Ground-state bootstrap of a Kerr oscillator with one-photon driving

A bosonic mode a has, with no cut-off on the number of quanta,
  H = a†²a² − 6a†a − (a† + a) − 0.5(a†²a + a†a²) + 0.1(a†³a + a†a³).
Bound its lowest eigenvalue E₀ on both sides.

Bounds, including derived ones, are rounded outwards (lower ones down, upper ones up). Widths and growth factors come from the printed numbers.

Means are taken in a ground state, averaged over complex conjugation, so they are real. The equation of motion is
  [a, H] = 0.3a†²a + 2a†a² + 0.1a³ − a†a − 0.5a² − 6a − 1
For y(m, n) = ⟨a†ᵐaⁿ⟩, stationarity is the recursion
  0.1(m − 3n) y(m + 2, n) + 2(m − n) y(m + 1, n + 1) + 0.1(3m − n) y(m, n + 2) − 0.5(m − 2n) y(m + 1, n) − 0.5(2m − n) y(m, n + 1) − 0.3n(n − 1) y(m + 1, n − 1) + (m − n)(m + n − 7) y(m, n) + 0.3m(m − 1) y(m − 1, n + 1) + 0.5n(n + 1) y(m, n − 1) − 0.5m(m + 1) y(m − 1, n) − 0.1n(n − 2)(n − 1) y(m, n − 2) + 0.1m(m − 2)(m − 1) y(m − 2, n) = 0
Some of its first cases, as ⟨[O, H]⟩ = 0, are
  O = a: 0.1⟨a³⟩ + 2.3⟨a†a²⟩ − 0.5⟨a²⟩ − ⟨a†a⟩ − 6⟨a⟩ − 1 = 0
  O = a²: 0.2⟨a⁴⟩ + 4⟨a†a³⟩ + 0.6⟨a†²a²⟩ − ⟨a³⟩ − 2⟨a†a²⟩ − 10⟨a²⟩ + 0.6⟨a†a⟩ − 3⟨a⟩ = 0
  O = a†a²: −0.1⟨a†a⁴⟩ + 2.5⟨a†²a³⟩ − 1.5⟨a†²a²⟩ − 3.4⟨a†a²⟩ + ⟨a²⟩ − 3⟨a†a⟩ = 0
  O = a³: 0.3⟨a⁵⟩ + 6⟨a†a⁴⟩ + 0.9⟨a†²a³⟩ − 1.5⟨a⁴⟩ − 3⟨a†a³⟩ − 12⟨a³⟩ + 1.8⟨a†a²⟩ − 6⟨a²⟩ + 0.6⟨a⟩ = 0
No operator lowers the ground energy, so ⟨O†[H, O]⟩ ≥ 0:
  O = a: −0.4⟨a†a³⟩ − 2⟨a†²a²⟩ + 1.5⟨a†a²⟩ + 6⟨a†a⟩ + ⟨a⟩ ≥ 0
  O = a†: 0.4⟨a†a³⟩ + 2⟨a†²a²⟩ − 1.5⟨a†a²⟩ + 0.6⟨a²⟩ − 2⟨a†a⟩ − 3⟨a⟩ − 6 ≥ 0
  O = a†a: −0.4⟨a†a³⟩ + 0.5⟨a†a²⟩ + ⟨a⟩ ≥ 0
  O = a²: −0.8⟨a†²a⁴⟩ − 4⟨a†³a³⟩ + 3⟨a†²a³⟩ − 0.6⟨a†a³⟩ + 10⟨a†²a²⟩ + 3⟨a†a²⟩ ≥ 0
  O = a†²: 0.8⟨a†²a⁴⟩ + 4⟨a†³a³⟩ − 3⟨a†²a³⟩ + 4.6⟨a†a³⟩ + 14⟨a†²a²⟩ − 17⟨a†a²⟩ + 4.8⟨a²⟩ − 16⟨a†a⟩ − 16⟨a⟩ − 20 ≥ 0

For a short certificate, H equals −20.4 + v†Gv, where the positive pivots of G's Gaussian elimination show that it is a sum of squares:
  v = (a†a, a†², a, a†, 1), G = [0.986, 0.1, 0.2182, −0.625, −4.02; 0.1, 0.014, 0, −0.0932, −0.319; 0.2182, 0, 0.302, 0.119, −1.77; −0.625, −0.0932, 0.119, 0.696, 1.5814; −4.02, −0.319, −1.77, 1.5814, 19.676], pivots ≈ 0.99, 0.0039, 0.13, 0.011, 0.082
So E₀ ≥ −20.4.

By themselves, squares O†O with O above degree 2 add nothing, since their leading terms can't cancel. They count in the rows that impose both ⟨O†O⟩ ≥ 0 and ⟨O†[H, O]⟩ ≥ 0. The table has the least and greatest ⟨H⟩ that the constraints allow, for all O up to a degree, from exactly checked semidefinite duals. The width between them is relative to 3.33, the best upper bound's gain over the best coherent state, whose energy is about −16.827.

constraints | free moments | lower | upper | width | seconds
squares only | 8 | −20.175 | none | — | 0.01
both, degree 2 | 9 | −20.175 | −10.12 | 3.0 | 0.03
both, degree 3 | 12 | −20.15834 | −20.111 | 0.014 | 0.04
both, degree 4 | 15 | −20.1575918 | −20.15712 | 1.4×10⁻⁴ | 0.1
both, degree 5 | 18 | −20.15758627 | −20.15758626 | 3.0×10⁻⁹ | 0.2

A trial state with 70 oscillator states gives E₀ ≤ −20.15758626. With constraints left out at degree 3, each bound's distance from the opposite end of the best interval, [−20.15758627, −20.15758626], grows by the factor in brackets:

restriction | lower | upper
O above degree 2 only annihilates | −20.1622 (×6.1) | −17.71 (×53)
O above degree 2 has at most one creation operator | −20.1616 (×5.3) | −19.05 (×24)
⟨O†[H, O]⟩ ≥ 0 only to degree 2, stationarity kept | −20.1590 (×1.9) | −19.20 (×21)
⟨O†O⟩ only to degree 2 | −20.169 (×15) | −20.02 (×3.0)

With ⟨H⟩ at most the trial state's energy, the constraints bound other means, beside uncertified values.

mean of | certified at degree 3 | an optimum with squares only
a†a | [4.6040, 4.6054] | 4.61
a†²a² | [17.3442, 17.3535] | 17.33
a† + a | [3.7400, 3.7414] | 3.74
a†² + a² | [4.5865, 4.5925] | 4.59

The best coherent state, rounded to a = 1.9 − 0.7i, gives E₀ ≤ −16.821. On the Fock states |3⟩, |4⟩, |5⟩, |6⟩, |7⟩,
  H = [−12, −5, 0.6√5, 0, 0; −5, −12, −3√5, 0.4√30, 0; 0.6√5, −3√5, −10, −3.5√6, 0.5√42; 0, 0.4√30, −3.5√6, −6, −4√7; 0, 0, 0.5√42, −4√7, 0],
and the vector (0.41, 0.93, 1, 0.57, 0.14) gives E₀ ≤ −20.091. The ratio ⟨a†²a²⟩/⟨a†a⟩² is in [0.8177, 0.8187], so the number distribution is narrower than Poisson's. The variance of a + a† is in [0.796, 0.816], below the vacuum's 1.